He⁺ in a cavity of radius 2.5 and in an electric field of 1.5: a moment bootstrap for the energy, and which identities to add

An electron moves at distance r from a nucleus of charge 2 fixed at the origin. An electric field of 1.5 is parallel to z. A hard wall confines it to r ≤ 2.5. E is the ground-state energy. In atomic units
  H = −∇²/2 + V, with V = 3z/2 − 2/r.
A large variational calculation gives E ≈ −2.28009 (computed). The task is to prove a lower bound without a basis set.

The configurations are |z| ≤ r with r ≤ 2.5. The lowest state is unique and has no nodes, so it is a function of r and z. With Δ = ∇²,
  |∇r|² = 1, |∇z|² = 1, ∇r·∇z = z/r, Δr = 2/r, Δz = 0.

Let ψ be the lowest state, ⟨X⟩ the mean of X with weight |ψ|², and g = ∇ ln ψ. For any function f, ⟨f(H − E)⟩ = 0, which after integrating by parts reads
  ⟨f|g|²/2 + f(V − E) − Δf/4⟩ = 0.
For any vector field Y, integrating by parts gives
  ⟨Y·g + div Y/2⟩ = 0,
where div(h∇v) = ∇h·∇v + hΔv. Here Y and ∇f must stay bounded near the charges, have no jumps, and grow at most like a power, so that no boundary term is left. The bootstrap keeps a few of these identities, forgets that they come from a wave function, and allows any probability distribution of the configuration and of g that satisfies them. The bound is the lowest energy of any allowed distribution. An identity that this distribution already satisfies can't improve it alone. One that it violates may not either, if other distributions tie with it. To prove a bound, add the identities with multipliers, so that f and Y become sums. Completing the square in g gives
  ⟨f(V − E) − Δf/4 + div Y/2 − |Y|²/(2f)⟩ ≤ 0, provided that f ≥ 0.
So if the function in these brackets is nowhere negative with E₀ in place of E, then (E − E₀)⟨f⟩ ≥ 0, and E ≥ E₀. “Proved” means that this was verified rigorously for all configurations by Bernstein subdivision. Proved bounds are rounded down, and the gaps and their percentages come from the bounds and E as printed. Limits are for ε → 0⁺, and a vanishing probability can still add to a mean that is large there. The distributions are rounded, so they meet even the kept identities only to within about 3% of their terms.

Each round scans a list of 28 simple identities for single additions, taking each f with its matching Y. It also looks for groups, by adding all the identities up to some degree and, if they gain, dropping the least useful in turn. It sets aside additions that gain too little, are numerically doubtful, or would bring more than 6 new identities or 17 in all. Of the rest it keeps the one with the largest estimate of ln(old gap/new gap)/(n + 1), even if another has a better bound. Here n is the number of identities added, and the gap is to the computed E. Any other additions shown are picked afterwards, and only if their bounds are worse and don't nearly tie. The tests on the distributions also come afterwards, and play no part in the choice.

Start with (1) and (2):
  (1) f = 1: ⟨|g|²⟩/2 + 3⟨z⟩/2 − 2⟨1/r⟩ − E = 0.
  (2) Y = ∇r: ⟨∇r·g⟩ + ⟨1/r⟩ = 0.
With f = 1 and Y = 2∇r, E ≥ −5.8 is proved, which leaves a gap of 3.5 to the computed E.
The allowed distribution with the lowest energy is about this one (computed), which no wave function has:
  probability 1 at r = 2.5, z = −2.5 (at the wall, along −z), with g = −2∇r
  probability 1.6ε at r = ε, z = 0 (at the origin, at 90° to +z), with g = −2∇r

Round 1. Some of the candidate identities, tested on this distribution with E = −5.8:
  (3) Y = r∇z: ⟨r∇z·g⟩ + ⟨z/r⟩/2 = 0.
    Here the left side is 5.00 − 0.50 ≈ 4.50.
  (4) f = z: ⟨z|g|²⟩/2 + 3⟨z²⟩/2 − 2⟨z/r⟩ − E⟨z⟩ = 0.
    Here the left side is −5.0 + 9.4 + 2.0 − 14.5 ≈ −8.1.
  (5) Y = z∇r: ⟨z∇r·g⟩ + 3⟨z/r⟩/2 = 0.
    Here the left side is 5.00 − 1.50 ≈ 3.50.
Adding identities to those kept so far would give (computed):
  (3): E ≥ −4.1
  (4) and (5): E ≥ −4.7
  (5): E ≥ −4.8
Keep (3). With f = 1 and Y = 2∇r + 0.7r∇z, E ≥ −4.14 is proved, which leaves a gap of 1.9.

Round 2. Some of the candidate identities:
  (6) Y = r³∇z: ⟨r³∇z·g⟩ + 3⟨rz⟩/2 = 0.
  (7) Y = r∇r: ⟨r∇r·g⟩ + 3/2 = 0.
  (8) Y = z∇z: ⟨z∇z·g⟩ + 1/2 = 0.
  (9) Y = ∇z: ⟨∇z·g⟩ = 0.
Adding identities to those kept so far would give (computed):
  (5): E ≥ −4.05
  (6): E ≥ −3.54
  (7): E ≥ −4.05
  (8): no gain (meaning under about 1% of what is left to gain)
  (9): E ≥ −3.93
Keep (6). With f = 1 and Y = 2∇r + (1.24r − 0.12r³)∇z, E ≥ −3.55 is proved, which leaves a gap of 1.3.

Round 3. Adding identities to those kept so far would give (computed):
  (4) and (5): E ≥ −2.86
  (9): E ≥ −3.49
Keep (4) and (5). Leaving one of them out would give, for example (computed):
  (4) alone: E ≥ −3.32
  (5) alone: E ≥ −3.49
With f = 1 + 0.2z and Y = (2.01 + 0.53z)∇r + (1.31r − 0.2r³)∇z, E ≥ −2.88 is proved, which leaves a gap of 0.60.

Round 4. Some of the candidate identities:
  (10) f = rz: ⟨rz|g|²⟩/2 − ⟨z/r⟩ − 2⟨z⟩ + 3⟨rz²⟩/2 − E⟨rz⟩ = 0.
  (11) f = r: ⟨r|g|²⟩/2 − ⟨1/r⟩/2 − 2 + 3⟨rz⟩/2 − E⟨r⟩ = 0.
Adding identities to those kept so far would give (computed):
  (7) and (10): E ≥ −2.68
  (7) and (11): E ≥ −2.82
  (9): E ≥ −2.86
  (8): E ≥ −2.85
Keep (7) and (10). Leaving one of them out would give, for example (computed):
  (10) alone: E ≥ −2.85
  (7) alone: E ≥ −2.83
With f = 1 − 0.2z + 0.2rz and Y = (2.1 − 0.5r + 0.01z)∇r + (1.19r − 0.18r³)∇z, E ≥ −2.7 is proved, which leaves a gap of 0.42.

Round 5. Some of the candidate identities:
  (12) f = r²z: ⟨r²z|g|²⟩/2 − 5⟨z⟩/2 − 2⟨rz⟩ + 3⟨r²z²⟩/2 − E⟨r²z⟩ = 0.
  (13) Y = r²z∇r: ⟨r²z∇r·g⟩ + 5⟨rz⟩/2 = 0.
  (14) Y = rz∇r: ⟨rz∇r·g⟩ + 2⟨z⟩ = 0.
Adding identities to those kept so far would give (computed):
  (12) and (13): E ≥ −2.53
  (14): no gain
  (11): no gain
  (9): E ≥ −2.67
Keep (12) and (13). Leaving one of them out would give, for example (computed):
  (13) alone: E ≥ −2.68
  (12) alone: E ≥ −2.55
With f = 1 + 0.35z − 0.76rz + 0.3r²z and Y = (2.05 − 0.5r − 0.7z + 0.08r²z)∇r + (1.28r − 0.17r³)∇z, E ≥ −2.54 is proved, which leaves a gap of 0.26.
The allowed distribution with the lowest energy is about this one (computed), which no wave function has:
  probability 0.473 at r = 1.85, z = −1.54 (at 146° to +z), with g = −1.7∇r − 1.24∇z
  probability 0.3 at r = 0.35, z = −0.27 (at 140° to +z), with g = −2.13∇r − 0.46∇z
  probability 0.19 at r = 1.2, z = 0.14 (at 83° to +z), with g = −1.39∇r − 1.27∇z
  probability 0.037 at r = 2.5, z = −2.5 (at the wall, along −z), with g = −6.93∇r − 2.9∇z

Round 6. Some of the candidate identities, tested on this distribution with E = −2.54:
  (9) as above.
    Here the left side is 0.315.
  (11) as above.
    Here the left side is 1.77 − 0.64 − 2.00 − 2.36 + 3.30 ≈ 0.07.
  (15) Y = z²∇r: ⟨z²∇r·g⟩ + 2⟨z²/r⟩ = 0.
    Here the left side is −1.73 + 1.53 ≈ −0.20.
Adding identities to those kept so far would give (computed):
  (9): E ≥ −2.480
  (11): no gain
  (15): E ≥ −2.514
Keep (9). With f = 1 + 0.38z − 0.6rz + 0.23r²z and Y = (2.015 − 0.34r − 0.06z − 0.002r²z)∇r + (0.26 + 0.956r − 0.134r³)∇z, E ≥ −2.49 is proved, which leaves a gap of 0.21.

Round 7. Adding identities to those kept so far would give (computed):
  (14): E ≥ −2.474
  (11): no gain
  (8): no gain
  (11) and (14): E ≥ −2.440
Keep (11) and (14). With f = 1 − 0.27r + 0.543z − 0.6rz + 0.17r²z and Y = (1.871 − 0.66r + 1.11z − rz + 0.21r²z)∇r + (0.7 + 0.037r − 0.041r³)∇z, E ≥ −2.447 is proved, which leaves a gap of 0.17.
One more round was tried, but did not end in a better proved bound.

With 13 identities, the gap is 4.7% of the first one.